Critical couplings of the tail 1/r⁴ with interior 1, from Birman–Schwinger traces

In the continuum in three dimensions, H = −∇² − g v(r) (ħ = 1, mass ½), with v(r) = 1 for r < 1 and v(r) = 1/r⁴ beyond. Bound states with ℓ = 0 appear at couplings g₁ < g₂ < …. Bound the first two from the sums Tₙ = Σⱼ gⱼ⁻ⁿ, then repeat for ℓ = 1 and for ℓ = 2.

Bounds are rounded outwards (lower ones down, upper ones up). Percentages come from the printed numbers.

At zero energy and r < 1 the radial function is f, with f″ + 2f′/r = −g v f and f(0) = 1, and for r > 1 the decaying radial function is h/r, with h″ = −g v h and h(∞) = 1. They match when the Jost function D(g) = f h + (f′h − f h′), at r = 1, vanishes. In f = Σ(−g)ⁿfₙ and h = Σ(−g)ⁿhₙ, each order multiplies by v and then turns r^p into r^(p+2)/((p + 2)(p + 3)) inside, and r^(−p) into r^(2−p)/((p − 2)(p − 1)) outside. With D = Σ(−g)ⁿdₙ:

f₁ = r²/6 and h₁ = 1/(6r²), so at r = 1, f₁ = 1/6, f₁′ = 1/3, h₁′ = −1/3
d₁ = 1/2 + 1/2 = 1
f₂ = r⁴/120 and h₂ = 1/(120r⁴), so at r = 1, f₂ = 1/120, f₂′ = 1/30, h₂′ = −1/30
d₂ = 1/24 + 5/36 + 1/24 = 2/9 ≈ 0.2222222
f₃ = r⁶/5040 and h₃ = 1/(5040r⁶), so at r = 1, f₃ = 1/5040, f₃′ = 1/840, h₃′ = −1/840
d₃ = 1/720 + 7/720 + 7/720 + 1/720 = 1/45 ≈ 0.02222222
d₄ = 2/1575, d₅ = 2/42525

Decimals are shown rounded, and later steps use unrounded values. D is the determinant Π(1 − g/gⱼ) of a positive kernel, so T₁ = d₁, T₂ = d₁T₁ − 2d₂, and so on by Newton's identities:

T₂ = 1 − 4/9 = 5/9 ≈ 0.5555556
T₃ = 5/9 − 2/9 + 1/15 = 2/5 = 0.4
T₄ = 2/5 − 10/81 + 1/45 − 8/1575 = 4163/14175 ≈ 0.2936861
T₅ ≈ 0.2161082

Positivity means Tₙ^(−1/n) < g₁ < Tₙ₋₁/Tₙ. By Bonferroni's inequalities, the first zero of D cut off at order n is a lower bound for odd n and an upper one for even n. A validated node count gives 1.3585328 < g₁ < 1.3585329, and brackets give each printed bound's relative error, from the middle of that interval.

n | Tₙ^(−1/n) | Tₙ₋₁/Tₙ | zero at order n
1 | 1.00 (26%) | none | 1.00 (26%)
2 | 1.341 (1.3%) | 1.80 (32%) | 1.50 (10%)
3 | 1.3572 (0.098%) | 1.389 (2.2%) | 1.3506 (0.58%)
4 | 1.35840 (0.0098%) | 1.3620 (0.26%) | 1.35895 (0.031%)
5 | 1.358519 (0.0010%) | 1.35898 (0.033%) | 1.358518 (0.0011%)

Four traces also define a 2×2 Ritz problem, (T₁ − gT₂)(T₃ − gT₄) = (T₂ − gT₃)², or g² − (9117/403)g + 11655/403 = 0. Its roots G₁ ≈ 1.36016 and G₂ ≈ 21.263 give g₁ ≤ 1.3602, 2.1 times closer than T₃/T₄, and g₂ ≤ 21.3. Taking G₂⁻⁴ ≈ 4.89×10⁻⁶ out of T₄ raises that trace's bound from 1.358404 to g₁ ≥ 1.358410, which removes 4.7% of its error. Taking G₁⁻² ≈ 0.54053 out of T₂ gives g₂ ≥ 8.15, which is 17% below the node count's g₂ ≈ 9.8696.

For ℓ = 1, the divisors are (p + 2)(p + 5) and (p − 2)(p + 1), and D = f h + (f′h − f h′)/3:
f₁ = r²/10 and h₁ = 1/(10r²), so at r = 1, f₁ = 1/10, f₁′ = 1/5, h₁′ = −1/5
d₁ = 1/6 + 1/6 = 1/3 ≈ 0.3333333
f₂ = r⁴/280 and h₂ = 1/(280r⁴), so at r = 1, f₂ = 1/280, f₂′ = 1/70, h₂′ = −1/70
d₂ = 1/120 + 7/300 + 1/120 = 1/25 = 0.04
f₃ = r⁶/15120 and h₃ = 1/(15120r⁶), so at r = 1, f₃ = 1/15120, f₃′ = 1/2520, h₃′ = −1/2520
d₃ = 1/5040 + 3/2800 + 3/2800 + 1/5040 = 4/1575 ≈ 0.002539683
d₄ = 2/19845
T₂ = 1/9 − 2/25 = 7/225 ≈ 0.03111111
T₃ = 7/675 − 1/75 + 4/525 = 22/4725 ≈ 0.004656085
T₄ = 22/14175 − 7/5625 + 4/4725 − 8/19845 = 23/30625 ≈ 0.0007510204
Then g² − (58875/941)g + 326025/941 = 0, so 6.040 ≤ g₁ ≤ 6.141 and, from T₂, 14.7 ≤ g₂ ≤ 56.5.

For ℓ = 2, the divisors are (p + 2)(p + 7) and (p − 2)(p + 3), and D = f h + (f′h − f h′)/5:
f₁ = r²/14 and h₁ = 1/(14r²), so at r = 1, f₁ = 1/14, f₁′ = 1/7, h₁′ = −1/7
d₁ = 1/10 + 1/10 = 1/5 = 0.2
f₂ = r⁴/504 and h₂ = 1/(504r⁴), so at r = 1, f₂ = 1/504, f₂′ = 1/126, h₂′ = −1/126
d₂ = 1/280 + 9/980 + 1/280 = 4/245 ≈ 0.01632653
f₃ = r⁶/33264 and h₃ = 1/(33264r⁶), so at r = 1, f₃ = 1/33264, f₃′ = 1/5544, h₃′ = −1/5544
d₃ = 1/15120 + 11/35280 + 11/35280 + 1/15120 = 1/1323 ≈ 0.0007558579
d₄ = 1/43659
T₂ = 1/25 − 8/245 = 9/1225 ≈ 0.007346939
T₃ = 9/6125 − 4/1225 + 1/441 = 26/55125 ≈ 0.0004716553
T₄ = 26/275625 − 36/300125 + 1/6615 − 4/43659 = 45371/1337056875 ≈ 0.00003393349
Then g² − (217609/1759)g + 2643795/1759 = 0, so 13.102 ≤ g₁ ≤ 13.66 and, from T₃, 23.2 ≤ g₂ ≤ 110.1.

In these two cases node counts give g₁ ≈ 6.0542 and 13.197, and g₂ ≈ 20.191 and 33.217, so g₂/g₁ goes from 7.26 to 3.34 and 2.52. Bargmann's 1/T₁ now falls short of g₁ by 50% and 62%, and T₂^(−1/2) by 6.4% and 12%. These intervals don't order the second ℓ = 0 level and the first ℓ = 2 level, which the node count puts at g ≈ 9.8696 and 13.197.